Sturmian bounds for H₈⁷⁺ as a twisted square prism

Nuclei 1–4 (charge 1) are at height z = 1.25, 1.75 from the z axis, at azimuths 45/4°, 405/4°, 765/4° and 1125/4°; nuclei 5–8 (charge 1) are at height z = −1.25, 1.75 from the z axis, at azimuths −45/4°, 315/4°, 675/4° and 1035/4°. They are held fixed. An electron in ℝ³, at distances r₁, …, r₈ from them, has H = −½Δ − 1/r₁ − … − 1/r₈ in atomic units. We enclose its ground energy E.

Bounds are rounded outwards (lower ones down, upper ones up). Gaps come from the printed bounds.

The point group D₄ makes all 8 sites equivalent. The table gives the distances Rᵢⱼ, the potential of the other charges Zⱼ, and ⟨H⟩ (rounded up) in each nucleus's own 1s orbital. Distances, overlaps and matrices are shown rounded, but used unrounded.
site | to 1 | to 2 | to 3 | to 4 | to 5 | to 6 | to 7 | to 8 | Σ Zⱼ/Rᵢⱼ | 1s energy
1 | 0 | 2.47 | 3.5 | 2.47 | 2.59 | 3.17 | 4.25 | 3.84 | 2.29 | −2.75
Site 1 gives E ≤ −2.75, and merging all 8 units of charge gives E ≥ −32.

In the inner product of −½Δ + k²/2, k/rᵢ = Σₙ Pᵢₙ/n, where Pᵢₙ projects on the n² Sturmians of shell n about site i (hydrogen orbitals, all with exponent k). So H ≥ −k²/2 exactly when K = Σ ZᵢPᵢₙ/n is at most k (Birman–Schwinger). Past shell N, replacing 1/n by 1/(N+1) raises K and gives a lower bound on E, while replacing it by 0 gives an upper bound. As Σₙ Pᵢₙ = 1, either leaves a finite matrix.

For N = 1, K ≤ 4 + ½Σ ZᵢPᵢ₁, and that sum's nonzero eigenvalues are those of Mᵢⱼ = S(Rᵢⱼ)Zⱼ, with the overlap S(R) = (1+kR)e^(−kR). For a positive v, the top one lies between the least and greatest (Mv)ᵢ/vᵢ (Collatz–Wielandt). At k = 4.6, S(2.47) = 0.00014 and the rest are under 0.0005. Each row sums to 1 + 2×0.00014 + …, which unrounded is at most 1.001. So K ≤ 4 + 1.001/2 ≤ 4.6, and E ≥ −10.58.
For the upper bound, K ≥ Σ ZᵢPᵢ₁. At k = 1.45, S(2.47) = 0.127, S(2.59) = 0.111, S(3.17) = 0.057, S(3.5) = 0.038, S(3.84) = 0.025 and S(4.25) = 0.015. Each row sums to 1 + 2×0.127 + 0.111 + 0.057 + 0.038 + 0.025 + 0.015, which unrounded is at least 1.499. So K reaches 1.499 ≥ 1.45, and E ≤ −1.05125.

More shells, with k tuned, give these bounds in interval arithmetic. Only functions invariant under D₄ are needed, as the ground state is positive.
N | functions | tail 8/(N+1) | lower | upper | gap/(−E) | time
1 | 1 | 4 | −10.2 | −1.0 | 280% | 20 ms
2 | 5 | 8/3 | −5.58 | −1.67 | 119% | 20 ms
3 | 14 | 2 | −3.91 | −2.33 | 48% | 10 ms
4 | 30 | 8/5 | −3.43 | −2.87 | 17% | 20 ms
6 | 91 | 8/7 | −3.308 | −3.249 | 1.8% | 30 ms
8 | 204 | 8/9 | −3.294 | −3.271 | 0.70% | 90 ms
12 | 650 | 8/13 | −3.2877 | −3.2820 | 0.17% | 0.9 s
16 | 1496 | 8/17 | −3.2865 | −3.2841 | 0.073% | 4.2 s
17 | 1785 | 4/9 | −3.2864 | −3.2843 | 0.064% | 5.9 s
From N = 8 to 17 the gap falls like N^−3.2. The upper bound passes site 1's −2.75 by N = 4. An uncertified Ritz calculation in 380 Gaussians gives −3.2856.

A cut only misprices the weight beyond it. Here, uncertified, are the N = 17 trial state's weights ⟨Pᵢₙ⟩ in percent, the Gaussians' ⟨1/rᵢ⟩ = −∂E/∂Zᵢ, and the same derivative of the N = 2 lower bound.
site | n=1 | 2 | 3 | 4 | 5 | 6 | n>6 | ⟨1/rᵢ⟩ | at N=2
1 | 5.4 | 12.4 | 23.4 | 28.9 | 19.5 | 6.4 | 4.0 | 0.462 | 1.38
So ⟨−½Δ⟩ ≈ −3.286 + 8×0.462 ≈ 0.41.

Multiplying every length by t, at N = 12, with the nuclear repulsion U ≥ 9.166/t:
t | E | gap/(−E) | E + U at least
0.25 | [−10.0422, −10.0391] | 0.031% | 26.6
0.5 | [−5.9104, −5.9069] | 0.059% | 12.4
0.75 | [−4.2151, −4.2109] | 0.10% | 8.00
1 | [−3.2877, −3.2820] | 0.17% | 5.87
1.25 | [−2.7027, −2.6949] | 0.29% | 4.63
1.5 | [−2.302, −2.290] | 0.52% | 3.80
2 | [−1.794, −1.768] | 1.5% | 2.78
E rises with t (Lieb–Simon), so each row's lower bound holds out to the next, starting from −32 at t = 0. That keeps E + U above hydrogen's −0.5 for all t ≤ 2.